Testing 14 moments of four fermion modes

The c are fermion operators, and n = c†c. Does any state have these means?
  (a) ⟨n₁⟩ = 1, ⟨n₂⟩ = 0.5, ⟨n₄⟩ = 0.55, ⟨n₁n₂⟩ = 0.45, ⟨n₁n₃⟩ = 0, ⟨n₁n₄⟩ = 0.45, ⟨n₂n₃⟩ = 0, ⟨n₂n₄⟩ = 0.15, ⟨c†₁c₂⟩ = 0.15, ⟨n₂c†₁c₄⟩ = −0.15, ⟨n₃c†₁c₂⟩ = −0.2, ⟨n₄c†₁c₃⟩ = 0.15, ⟨n₄c†₂c₃⟩ = 0.05, ⟨c†₁c†₂c₄c₃⟩ = 0.35
  (b) ⟨n₁⟩ = 0.36, ⟨n₂⟩ = 0.5, ⟨n₄⟩ = 0.78, ⟨n₁n₂⟩ = 0.3, ⟨n₁n₃⟩ = 0.16, ⟨n₁n₄⟩ = 0, ⟨n₂n₃⟩ = 0.26, ⟨n₂n₄⟩ = 0.04, ⟨c†₁c₂⟩ = 0.26, ⟨n₂c†₁c₄⟩ = −0.4, ⟨n₃c†₁c₂⟩ = 0.46, ⟨n₄c†₁c₃⟩ = 0.1, ⟨n₄c†₂c₃⟩ = 0.36, ⟨c†₁c†₂c₄c₃⟩ = 0.2
  (c) ⟨n₁⟩ = 0.56, ⟨n₂⟩ = 0.12, ⟨n₄⟩ = 0.76, ⟨n₁n₂⟩ = 0.04, ⟨n₁n₃⟩ = 0.16, ⟨n₁n₄⟩ = 0.36, ⟨n₂n₃⟩ = 0.04, ⟨n₂n₄⟩ = 0.04, ⟨c†₁c₂⟩ = 0.04, ⟨n₂c†₁c₄⟩ = −0.04, ⟨n₃c†₁c₂⟩ = −0.08, ⟨n₄c†₁c₃⟩ = 0.36, ⟨n₄c†₂c₃⟩ = 0.12, ⟨c†₁c†₂c₄c₃⟩ = 0.12
  (d) ⟨n₁⟩ = 0.3, ⟨n₂⟩ = 0.85, ⟨n₄⟩ = 0.3, ⟨n₁n₂⟩ = 0.2, ⟨n₁n₃⟩ = 0.05, ⟨n₁n₄⟩ = 0.05, ⟨n₂n₃⟩ = 0.45, ⟨n₂n₄⟩ = 0.2, ⟨c†₁c₂⟩ = −0.25, ⟨n₂c†₁c₄⟩ = 0.2, ⟨n₃c†₁c₂⟩ = −0.15, ⟨n₄c†₁c₃⟩ = −0.05, ⟨n₄c†₂c₃⟩ = 0.1, ⟨c†₁c†₂c₄c₃⟩ = −0.1

(a) For A = x₁·c†₁c₃c₂ + x₂·n₂c₃ + x₃·c†₄c₂c₁ + x₄·n₄c₂ with real x, every state has ⟨A†A + AA†⟩ = xᵀMx ≥ 0 (the T2 condition). Here Mᵢⱼ is the real part of ⟨Oᵢ†Oⱼ + OⱼOᵢ†⟩, for the operators O in A. The given means are real, so the adjoint of each operator has the same mean:
  M₁₁ = ⟨n₁⟩ − ⟨n₁n₂⟩ − ⟨n₁n₃⟩ + ⟨n₂n₃⟩; M₁₂ = −⟨c†₁c₂⟩ + ⟨n₃c†₁c₂⟩; M₁₃ = 0; M₁₄ = ⟨n₄c†₁c₃⟩
  M₂₂ = ⟨n₂⟩; M₂₃ = −⟨c†₁c†₂c₄c₃⟩; M₂₄ = −⟨n₄c†₂c₃⟩
  M₃₃ = ⟨n₄⟩ + ⟨n₁n₂⟩ − ⟨n₁n₄⟩ − ⟨n₂n₄⟩; M₃₄ = −⟨n₂c†₁c₄⟩
  M₄₄ = ⟨n₄⟩
With the given numbers, M = [[0.55, −0.35, 0, 0.15], [−0.35, 0.5, −0.35, −0.05], [0, −0.35, 0.4, 0.15], [0.15, −0.05, 0.15, 0.55]]. No principal 2 × 2 minor is negative. Completing squares,
  20xᵀMx = (1/8)(−7x₂ + 8x₃ + 3x₄)² + (1/11)(11x₁ − 7x₂ + 3x₄)² + (1/70136)(311x₂ + 797x₄)² − (1561/797)x₂².

The squared forms are independent, so a negative coefficient makes xᵀMx negative for some x, and no state has these means. For example, A = 2n₂c₃ − n₄c₂ + c†₁c₃c₂ + 2c†₄c₂c₁ demands ⟨n₁⟩ + 4⟨n₂⟩ + 5⟨n₄⟩ − 4⟨c†₁c₂⟩ + 3⟨n₁n₂⟩ − ⟨n₁n₃⟩ − 4⟨n₁n₄⟩ + ⟨n₂n₃⟩ − 4⟨n₂n₄⟩ + 4⟨n₂c†₁c₄⟩ + 4⟨n₃c†₁c₂⟩ − 2⟨n₄c†₁c₃⟩ + 4⟨n₄c†₂c₃⟩ − 8⟨c†₁c†₂c₄c₃⟩ ≥ 0, but 1 + 4·0.5 + 5·0.55 − 4·0.15 + 3·0.45 − 4·0.45 − 4·0.15 + 4·(−0.15) + 4·(−0.2) − 2·0.15 + 4·0.05 − 8·0.35 = −0.2.

(b) With the given numbers, M = [[0.16, 0.2, 0, 0.1], [0.2, 0.5, −0.2, −0.36], [0, −0.2, 1.04, 0.4], [0.1, −0.36, 0.4, 0.78]]. Completing squares,
  50xᵀMx = (1/8)(8x₁ + 10x₂ + 5x₄)² + (1/13)(−5x₂ + 26x₃ + 10x₄)² + (1/28600)(550x₂ − 1061x₄)² − (3074/275)x₄².

No state has these means: A = −2n₂c₃ − n₄c₂ + 2c†₁c₃c₂ demands 4⟨n₁⟩ + 4⟨n₂⟩ + ⟨n₄⟩ + 8⟨c†₁c₂⟩ − 4⟨n₁n₂⟩ − 4⟨n₁n₃⟩ + 4⟨n₂n₃⟩ − 8⟨n₃c†₁c₂⟩ − 4⟨n₄c†₁c₃⟩ − 4⟨n₄c†₂c₃⟩ ≥ 0, but 4·0.36 + 4·0.5 + 0.78 + 8·0.26 − 4·0.3 − 4·0.16 + 4·0.26 − 8·0.46 − 4·0.1 − 4·0.36 = −0.02.

(c) With the given numbers, M = [[0.4, −0.12, 0, 0.36], [−0.12, 0.12, −0.12, −0.12], [0, −0.12, 0.4, 0.04], [0.36, −0.12, 0.04, 0.76]]. Completing squares,
  25xᵀMx = (1/10)(10x₁ − 3x₂ + 9x₄)² + (3/70)(7x₂ − 10x₃ − x₄)² + (2/35)(10x₃ + x₄)² + (54/5)x₄².

No square has a negative coefficient, which proves nothing by itself. But the means are those of |1100⟩ + 2|1010⟩ + 3|1001⟩ − |0110⟩ + |0101⟩ + 3|0011⟩ (created in the order of the modes), of squared norm 25.

(d) With the given numbers, M = [[0.5, 0.1, 0, −0.05], [0.1, 0.85, 0.1, −0.1], [0, 0.1, 0.25, −0.2], [−0.05, −0.1, −0.2, 0.3]]. Completing squares,
  20xᵀMx = (1/5)(2x₂ + 5x₃ − 4x₄)² + (1/10)(10x₁ + 2x₂ − x₄)² + (1/270)(−2x₂ + 27x₄)² + (2131/135)x₂².

The means pass, and are those of −2|1100⟩ − |1010⟩ − |1001⟩ + 3|0110⟩ + 2|0101⟩ + |0011⟩, of squared norm 20.